Keeping one direction of a positive remainder for a sum of exponentials

(a) A particle in three dimensions has H = −∇² + V with V = −36e^(−r) + 16e^(−2r) (ħ²/2m = 1). E₀ is its lowest energy. Compare V with a solvable potential, then improve that bound by the Cauchy–Schwarz inequality.
(b) As in (a), with V = −60e^(−r) + 16e^(−2r).

Bounds are rounded outwards (lower ones down, upper ones up). Percentages come from the rounded numbers as printed.

(a) The ground state has no node, so work among s states. On u = rψ, with u(0) = 0, H acts as −u″ + Vu. Put z = 1 − e^(−r) ∈ (0, 1), so that z′ = 1 − z and V = −20 + 4z + 16z².

With the Hulthén potential V₀ = −3/z, H₀ has levels eₙ = −(3 + (n + 1)²)²/(2n + 2)² while (n + 1)² < 3, and a continuum from −3. It has φ = z e^(−r) at energy e₀ = −4 and a gap Δ = 1 above it. The remainder P = V − V₀ + 9 is nonnegative,
  z(V − V₀ + 9) = 3 − 11z + 4z² + 16z³ = 16z(z − 1/2)² + 20(z − 3/8)² + 3/16 ≥ 0
and dropping it gives E₀ ≥ −4 − 9 = −13.

Keep instead P ≥ |Pφ⟩⟨Pφ|/⟨P⟩ and H₀ ≥ e₀ + Δ(1 − |φ⟩⟨φ|). Their sum exceeds e₀ by at least the lower eigenvalue δ of a 2 × 2 matrix on the span of φ and Pφ, with trace Δ + ⟨P²⟩/⟨P⟩ and determinant Δ⟨P⟩. Averaging over the normalized φ², ⟨zⁿ⁺¹⟩/⟨zⁿ⟩ = (n + 3)/(n + 5), so ⟨1/z²⟩ = 6, ⟨1/z⟩ = 2, ⟨z⟩ = 3/5, ⟨z²⟩ = 2/5, ⟨z³⟩ = 2/7 and ⟨z⁴⟩ = 3/14. Then
  ⟨P⟩ = ⟨3/z − 11 + 4z + 16z²⟩ = 6 − 11 + 12/5 + 32/5 = 19/5
  ⟨P²⟩ = ⟨9/z² − 66/z + 145 + 8z − 336z² + 128z³ + 256z⁴⟩ = 54 − 132 + 145 + 24/5 − 672/5 + 256/7 + 384/7 = 1009/35
  trace = 1 + (1009/35)/(19/5) = 1142/133 and determinant = 19/5
so E₀ ≥ −13 + δ = −13 + 571/133 − √((571/133)² − 19/5) > −12.54. From above, φ itself gives E₀ ≤ −13 + 19/5 = −46/5 = −9.2.

Take u = (1 + 4z)φ with φ = z e^(−2r), so that u′/φ = 1/z + 5 − 16z. Averaging over the normalized φ², ⟨zⁿ⁺¹⟩/⟨zⁿ⟩ = (n + 3)/(n + 7), so ⟨1/z²⟩ = 15, ⟨1/z⟩ = 3, ⟨z⟩ = 3/7, ⟨z²⟩ = 3/14, ⟨z³⟩ = 5/42 and ⟨z⁴⟩ = 1/14. Then
  norm = ⟨1 + 8z + 16z²⟩ = 1 + 24/7 + 24/7 = 55/7
  kinetic = ⟨1/z² + 10/z − 7 − 160z + 256z²⟩ = 15 + 30 − 7 − 480/7 + 384/7 = 170/7
  potential = ⟨−20 − 156z − 272z² + 192z³ + 256z⁴⟩ = −20 − 468/7 − 408/7 + 160/7 + 128/7 = −104
and E₀ ≤ (170/7 − 104)/(55/7) = −558/55 < −10.14.

So −12.54 ≤ E₀ ≤ −10.14, a gap of 25% of the zero-point energy (9.79). Numerically (uncertified) E₀ ≈ −10.215. On the same scale the lower bounds −13.00 and −12.54 miss it by 28% and 24%, and the upper bounds −9.20 and −10.14 by 10% and 0.77%. The projection recovers 17% of what dropping P lost. Temple's inequality can't use this φ and this gap, because ⟨P⟩ ≥ Δ.

(b) Put z = 1 − e^(−r) ∈ (0, 1), so that z′ = 1 − z and V = −44 + 28z + 16z².

With the Hulthén potential V₀ = −4/z, H₀ has levels eₙ = −(4 + (n + 1)²)²/(2n + 2)² while (n + 1)² < 4, and a continuum from −4. It has φ = z e^(−3r/2) at energy e₀ = −25/4 and a gap Δ = 9/4 above it. The remainder P = V − V₀ + 196/9 is nonnegative,
  z(V − V₀ + 196/9) = 4 − 200z/9 + 28z² + 16z³ = (z − 1/3)²(36 + 16z) + 8z²/3 ≥ 0
and dropping it gives E₀ ≥ −25/4 − 196/9 = −1009/36.

Averaging over the normalized φ², ⟨zⁿ⁺¹⟩/⟨zⁿ⟩ = (n + 3)/(n + 6), so ⟨1/z²⟩ = 10, ⟨1/z⟩ = 5/2, ⟨z⟩ = 1/2, ⟨z²⟩ = 2/7, ⟨z³⟩ = 5/28 and ⟨z⁴⟩ = 5/42. Then
  ⟨P⟩ = ⟨4/z − 200/9 + 28z + 16z²⟩ = 10 − 200/9 + 14 + 32/7 = 400/63
  ⟨P²⟩ = ⟨16/z² − 1600/(9z) + 58144/81 − 10048z/9 + 656z²/9 + 896z³ + 256z⁴⟩ = 160 − 4000/9 + 58144/81 − 5024/9 + 1312/63 + 160 + 640/21 = 49024/567
  trace = 9/4 + (49024/567)/(400/63) = 14281/900 and determinant = 100/7
so E₀ ≥ −1009/36 + δ = −1009/36 + 14281/1800 − √((14281/1800)² − 100/7) > −27.07. From above, φ itself gives E₀ ≤ −1009/36 + 400/63 = −607/28 < −21.67.

Take u = (1 + 5z)φ with φ = z e^(−3r), so that u′/φ = 1/z + 6 − 25z. Averaging over the normalized φ², ⟨zⁿ⁺¹⟩/⟨zⁿ⟩ = (n + 3)/(n + 9), so ⟨1/z²⟩ = 28, ⟨1/z⟩ = 4, ⟨z⟩ = 1/3, ⟨z²⟩ = 2/15, ⟨z³⟩ = 2/33 and ⟨z⁴⟩ = 1/33. Then
  norm = ⟨1 + 10z + 25z²⟩ = 1 + 10/3 + 10/3 = 23/3
  kinetic = ⟨1/z² + 12/z − 14 − 300z + 625z²⟩ = 28 + 48 − 14 − 100 + 250/3 = 136/3
  potential = ⟨−44 − 412z − 804z² + 860z³ + 400z⁴⟩ = −44 − 412/3 − 536/5 + 1720/33 + 400/33 = −12336/55
and E₀ ≤ (136/3 − 12336/55)/(23/3) = −29528/1265 < −23.34.

So −27.07 ≤ E₀ ≤ −23.34, a gap of 18% of the zero-point energy (20.6). Numerically (uncertified) E₀ ≈ −23.438. On the same scale the lower bounds −28.03 and −27.07 miss it by 22% and 18%, and the upper bounds −21.67 and −23.34 by 8.6% and 0.48%. The projection recovers 21% of what dropping P lost. Temple's inequality can't use this φ and this gap, because ⟨P⟩ ≥ Δ.